Ground-state bootstrap of two planar rotors with chiral coupling

The angles φⱼ have period 2π, and nⱼ = −i ∂/∂φⱼ has no cut-off. H = n₁² + 2n₂² + V, with
  V = −6 cos 2φ₁ + 2 sin(φ₁ − φ₂) − 6 cos 2φ₂.
Bound the ground energy E₀ on both sides.

Bounds are rounded outwards (lower ones down, upper ones up). Gaps and growth factors come from the printed numbers.

The ground state is invariant under (φ₁, φ₂) → (−φ₁, −φ₂ + π) and (φ₁, φ₂) → (φ₁ + π, φ₂ + π). For an angle θ, write i[H, θ] = 2κm with [θ, m] = i, and V′ = i[m, V]. The stationarity of m sin tθ is the recursion 2κt⟨m cos tθ m⟩ = ⟨V′ sin tθ⟩ − ½κt³⟨cos tθ⟩. For instance, at t = 1:
  θ = 2φ₁: κ = 4, m = 0.5n₁, V′ = 6 sin 2φ₁ + cos(φ₁ − φ₂)
    ⟨m cos θ m⟩ = (6 − 4⟨cos 2φ₁⟩ + ⟨sin(φ₁ + φ₂)⟩ − 6⟨cos 4φ₁⟩ + ⟨sin(3φ₁ − φ₂)⟩)/16
  θ = φ₁ − φ₂: κ = 3, m = (n₁ − 2n₂)/3, V′ = 4 sin 2φ₁ + 2 cos(φ₁ − φ₂) − 8 sin 2φ₂
    ⟨m cos θ m⟩ = (12⟨cos(φ₁ + φ₂)⟩ − 3⟨cos(φ₁ − φ₂)⟩ − 4⟨cos(3φ₁ − φ₂)⟩ + 2⟨sin(2φ₁ − 2φ₂)⟩ − 8⟨cos(φ₁ − 3φ₂)⟩)/12
  θ = 2φ₂: κ = 8, m = 0.5n₂, V′ = −cos(φ₁ − φ₂) + 6 sin 2φ₂
    ⟨m cos θ m⟩ = (6 − ⟨sin(φ₁ + φ₂)⟩ − 8⟨cos 2φ₂⟩ + ⟨sin(φ₁ − 3φ₂)⟩ − 6⟨cos 4φ₂⟩)/32

For a real periodic F, H is the local energy ε = (H exp F)/exp F plus a positive form in the operators ∂ⱼ − ∂ⱼF. Take
  F = 0.72 cos 2φ₁ − 0.24 sin(φ₁ − φ₂) + 0.47 cos 2φ₂
  ∂₁F = −1.44 sin 2φ₁ − 0.24 cos(φ₁ − φ₂)
  ∂₂F = 0.24 cos(φ₁ − φ₂) − 0.94 sin 2φ₂
  ε = −2.0068 − 3.12 cos 2φ₁ + 0.1056 sin(φ₁ + φ₂) + 1.28 sin(φ₁ − φ₂) − 2.24 cos 2φ₂ + 1.0368 cos 4φ₁ − 0.3456 sin(3φ₁ − φ₂) − 0.0864 cos(2φ₁ − 2φ₂) − 0.4512 sin(φ₁ − 3φ₂) + 0.8836 cos 4φ₂
A sum of squares proves ε ≥ −6.1, so E₀ ≥ −6.1. With more harmonics,
  F = 0.89 cos 2φ₁ − 0.3 sin(φ₁ − φ₂) + 0.59 cos 2φ₂ − 0.04 cos 4φ₁ + 0.02 sin(φ₁ − 3φ₂) − 0.03 cos 4φ₂
  ε = −3.1426 − 2.1552 cos 2φ₁ + 0.1884 sin(φ₁ + φ₂) + 0.9584 sin(φ₁ − φ₂) − 0.9548 cos 2φ₂ + 0.9442 cos 4φ₁ + 0.048 sin(3φ₁ + φ₂) − 0.534 sin(3φ₁ − φ₂) − 0.135 cos(2φ₁ − 2φ₂) − 0.0364 sin(φ₁ + 3φ₂) − 0.328 sin(φ₁ − 3φ₂) + 0.4324 cos 4φ₂ − 0.2848 cos 6φ₁ + 0.048 sin(5φ₁ − φ₂) − 0.0032 sin(3φ₁ + 3φ₂) + 0.0356 sin(3φ₁ − 3φ₂) + 0.042 cos(2φ₁ − 4φ₂) + 0.2136 sin(φ₁ − 5φ₂) − 0.2832 cos 6φ₂ + 0.0128 cos 8φ₁ − 0.0032 sin(5φ₁ − 3φ₂) − 0.0038 cos(2φ₁ − 6φ₂) − 0.0144 sin(φ₁ − 7φ₂) + 0.0144 cos 8φ₂
Now ε ≥ −5.54, so E₀ ≥ −5.54.

At level L, an operator O combines products of up to L of V's exponentials, and of up to L − 1 with one nⱼ. Every state has ⟨O†O⟩ ≥ 0, and the ground state is stationary and has ⟨O†[H, O]⟩ ≥ 0 too. The least and greatest ⟨H⟩ that they allow bound E₀, by exactly checked semidefinite duals. The gap is from the lower bound to the best trial energy, relative to the energy gained from V, −E₀ ≈ 4.91.

L | operators | lower, from ⟨O†O⟩ alone | lower | upper | gap | seconds
1 | 9 | −5.93 | −5.57 | none | 0.14 | 0.04
2 | 35 | −5.006 | −4.918 | −3.07 | 0.0025 | 0.2
3 | 85 | −4.921 | −4.905924 | −4.31 | 6.9×10⁻⁶ | 4

Trial states give E₀ ≤ −4.807 (a product state) and E₀ ≤ −4.905890 (all |nⱼ| ≤ 15). The bootstrap's upper bound can't pass about −4.79, the ground energy with n shifted by (0, 0.5), whose commutators are the same. With constraints left out at level 2:

restriction | lower | distance from the best trial energy grows by
no exponential multiplies an nⱼ | −5.07 | ×14
⟨O†[H, O]⟩ ≥ 0 only at level 1, stationarity kept | −5.001 | ×7.9
no product of two exponentials | −5.06 | ×13
no new operator uses 2φ₁ | −5.13 | ×19
no new operator uses φ₁ − φ₂ | −4.973 | ×5.5

The constraints bound other means too. The last two columns are uncertified.

mean of | certified at level 2, with ⟨H⟩ ≤ the trial energy | an optimum of ⟨O†O⟩ ≥ 0 at level 1 | product state
sin(φ₁ − φ₂) | [−0.228, −0.170] | −0.20 | −0.12
cos 2φ₁ | [0.671, 0.704] | 0.70 | 0.71
cos 2φ₂ | [0.491, 0.540] | 0.59 | 0.51
n₁² | [1.29, 1.46] | 1.04 | 1.45
n₁n₂ | [−0.044, −0.014] | −0.028 | 0 within 10⁻⁴
n₂² | [0.62, 0.75] | 0.57 | 0.65

Second-order perturbation theory gives −7.42, which is provably too low. The harmonic approximation min V + ½Σω, with min V ≈ −12.166 and ω ≈ 6.93, 9.80, gives −3.801, which is provably too high.